A donor in a parabolic dot and a tilted magnetic field

The dot has frequency 2 along an axis at sin²θ = 0.64 to z, and 1 across it, and B = 0.5 lies along z. In effective atomic units and without spin, H = ½(p + A)² + 1.46x² + ½y² + 1.04z² + 1.44xz − 1/r, with A = (−0.25y, 0.25x, 0). Enclose E, the lowest level with even parity under inversion, in the 3D continuum.

Bounds, including intermediate ones, are rounded outwards (lower ones down, upper ones up). Gaps and percentages come from the printed numbers.

Expanded, H = H₀ − 1/r with H₀ = ½p² + 1.49125x² + 0.53125y² + 1.04z² + 1.44xz + 0.25L_z. Its normal modes have Ω⁶ − 6.25Ω⁴ + 9.52Ω² − 4 = 0, or Ω = 0.85207, 1.1429 and 2.0537. So its spectrum in the sector starts at E₀ ≈ 2.024.

By the diamagnetic inequality, 0.28(p + A)² − 1/r ≥ −0.5/0.56. The rest of H is at least 1.333, so E ≥ 0.440. Giving 0.28p² to the attraction puts its level n = 1 at −0.5/0.56. Then H₀ − 0.28p² has Ω⁶ − 2.82Ω⁴ + 1.8480Ω² − 0.30066 = 0, or Ω = 0.4989, 0.7867 and 1.397, so it's at least 1.341. Together, E ≥ 0.448. From above, the trial function e^(−λr) with nℓ, m = 1s, 0 has ⟨H⟩ = 0.5λ² − λ + 3.0625/λ², and λ = 1.9 gives E ≤ 0.754.

To prove E ≥ ε, show that H − ε has no negative eigenvalue. For a share t of the kinetic energy, write H − ε = [t(p² + λ²)/2 − 1/r] + W. The bracket is diagonal in the Sturmians, which are Coulomb functions with the common exponent λ and ⟨1/r⟩ = 1. Its entries are tλn − 1, with n = radial nodes + ℓ + 1, so only the first few are negative. If W ≥ 0, then W ≥ WP(PWP)⁻¹PW for any projector P (Aronszajn), and with P on a few Sturmians that leaves a finite matrix. For one function φ, with w = ⟨s, Wφ⟩ on each Sturmian s, the determinant changes sign, so that one negative eigenvalue is lifted, if ⟨φ, Wφ⟩ + Σw²/(tλn − 1) < 0. Sturmians left out of a table have w = 0.

Take t = 0.3485, λ = 2.5 and ε = 0.543. Then H₀ − 0.17425p² has Ω⁶ − 4.11544Ω⁴ + 4.04467Ω² − 1.05056 = 0, or Ω = 0.65063, 0.94003 and 1.6758, so it's at least 1.6332. That is at least ε + tλ²/2 = 1.6320625, so W ≥ 0. For the single Sturmian φ with nℓ, m = 1s, 0, which L_z annihilates,
  Wφ = [1.62875/r − 3.668 + 1.49125x² + 0.53125y² + 1.04z² + 1.44xz]φ.
The table has each operator's element between s and φ at λ = 1. By scaling, w is their sum with the weights −3.668/2.5 = −1.4672, 1.49125/2.5³ = 0.09544, 0.53125/2.5³ = 0.034, 1.04/2.5³ = 0.06656 and 1.44/2.5³ = 0.09216, plus 1.62875 for s = φ.
s (nℓ, m) | overlap | x² | y² | z² | xz | w | tλn − 1 | w²/(tλn − 1)
1s, 0 | 1 | 1 | 1 | 1 | 0 | 0.35755 | −0.12875 | −0.99295
2s, 0 | −√2/2 | −3√2/2 | −3√2/2 | −3√2/2 | 0 | 0.62169 | 0.7425 | 0.52054
3s, 0 | 0 | √3 | √3 | √3 | 0 | 0.33948 | 1.61375 | 0.071415
3d, 2 | 0 | 3/2 | −3/2 | 0 | 0 | 0.092160 | 1.61375 | 0.0052632
3d, 1 | 0 | 0 | 0 | 0 | −3/2 | −0.13824 | 1.61375 | 0.011842
3d, 0 | 0 | −√6/2 | −√6/2 | √6 | 0 | 0.0045071 | 1.61375 | 1.26e-5
3d, −1 | 0 | 0 | 0 | 0 | 3/2 | 0.13824 | 1.61375 | 0.011842
3d, −2 | 0 | 3/2 | −3/2 | 0 | 0 | 0.092160 | 1.61375 | 0.0052632
4s, 0 | 0 | −1/2 | −1/2 | −1/2 | 0 | −0.098000 | 2.485 | 0.0038648
4d, 2 | 0 | −√6/4 | √6/4 | 0 | 0 | −0.037624 | 2.485 | 5.70e-4
4d, 1 | 0 | 0 | 0 | 0 | √6/4 | 0.056436 | 2.485 | 0.00128
4d, 0 | 0 | 1/2 | 1/2 | −1 | 0 | −0.0018400 | 2.485 | 1.36e-6
4d, −1 | 0 | 0 | 0 | 0 | −√6/4 | −0.056436 | 2.485 | 0.00128
4d, −2 | 0 | −√6/4 | √6/4 | 0 | 0 | −0.037624 | 2.485 | 5.70e-4
The last column and ⟨φ, Wφ⟩ = 0.35755 add up to −0.0017 < 0. That lifts the bracket's only negative entry, so E ≥ 0.543.

Now P takes all Sturmians with n ≤ N. The upper bound is Rayleigh–Ritz's in the same shells, with its own λ, and both are checked in interval arithmetic.
N | functions | λ | t | lower | upper | gap/binding | seconds, given λ
1 | 1 | 2.3 | 0.3905 | 0.546 | 0.76 | 0.15 | 0.03
2 | 2 | 3.5 | 0.205 | 0.548 | 0.633 | 0.058 | 0.02
3 | 8 | 2.5 | 0.3454 | 0.5572 | 0.578 | 0.014 | 0.04
5 | 29 | 3 | 0.2621 | 0.55854 | 0.5602 | 0.0011 | 0.07
7 | 72 | 4 | 0.1617 | 0.55871 | 0.558882 | 1.2e-4 | 0.2
10 | 190 | 5 | 0.1082 | 0.5588281 | 0.55883263 | 3.1e-6 | 0.7
14 | 504 | 5 | 0.1 | 0.558832044 | 0.558832059 | 1.0e-8 | 1
With E₀ ≈ 2.0243486854, the binding energy obeys 1.465516626 ≤ E₀ − E ≤ 1.465516642, and relative gaps use its lower end. The earlier lower bounds fall short of the best upper one by 8.1% (diamagnetic inequality), 7.6% (shared kinetic energy) and 1.1% (one-function projection).

Perturbation theory from −1/2 adds 3.0625 at first order, and −33.61 (ℓ = 0) and −7.491 (ℓ = 2) at second order. Its total, −38.5, is below the best lower bound by 2670% of the binding energy.

Keeping only the lowest angular momenta, at N = 7 and the same λ, with t searched afresh:
max ℓ | its weight in ψ at N = 14 (uncertified) | lower | upper
0 | 0.98696 | 0.5559 | 0.610
2 | 0.01282 | 0.55866 | 0.5604
4 | 2.2e-4 | 0.55871 | 0.558917

The best Ritz function's moments (uncertified), with the first trial's in brackets, are ⟨1/r⟩ ≈ 1.70 (1.90), ⟨x²⟩ ≈ 0.231 (0.277), ⟨y²⟩ ≈ 0.296 (0.277), ⟨z²⟩ ≈ 0.263 (0.277), ⟨xz⟩ ≈ −0.0488 (0) and ⟨L_z⟩ ≈ −0.00340 (0).

Varying a factor on the confining frequencies:
factor | E₀ | binding at least | at most
0.3 | 0.6746 | 0.9588 | 0.9589
0.7 | 1.434 | 1.2726 | 1.2728
1 | 2.024 | 1.4655 | 1.4656
1.4 | 2.817 | 1.6868 | 1.6869

The sector's lowest level of H + gz² is concave in g, and its slope is the mean ⟨z²⟩. So the chords between lower bounds at ±g and E ≤ 0.558832059 enclose that mean.
g | lower at g | lower at −g | mean ≥ | ≤
0.1 | 0.584567936 | 0.532016038 | 0.257 | 0.269
0.01 | 0.561451643 | 0.556201679 | 0.2619 | 0.2631
0.002 | 0.559356820 | 0.558306838 | 0.26238 | 0.26262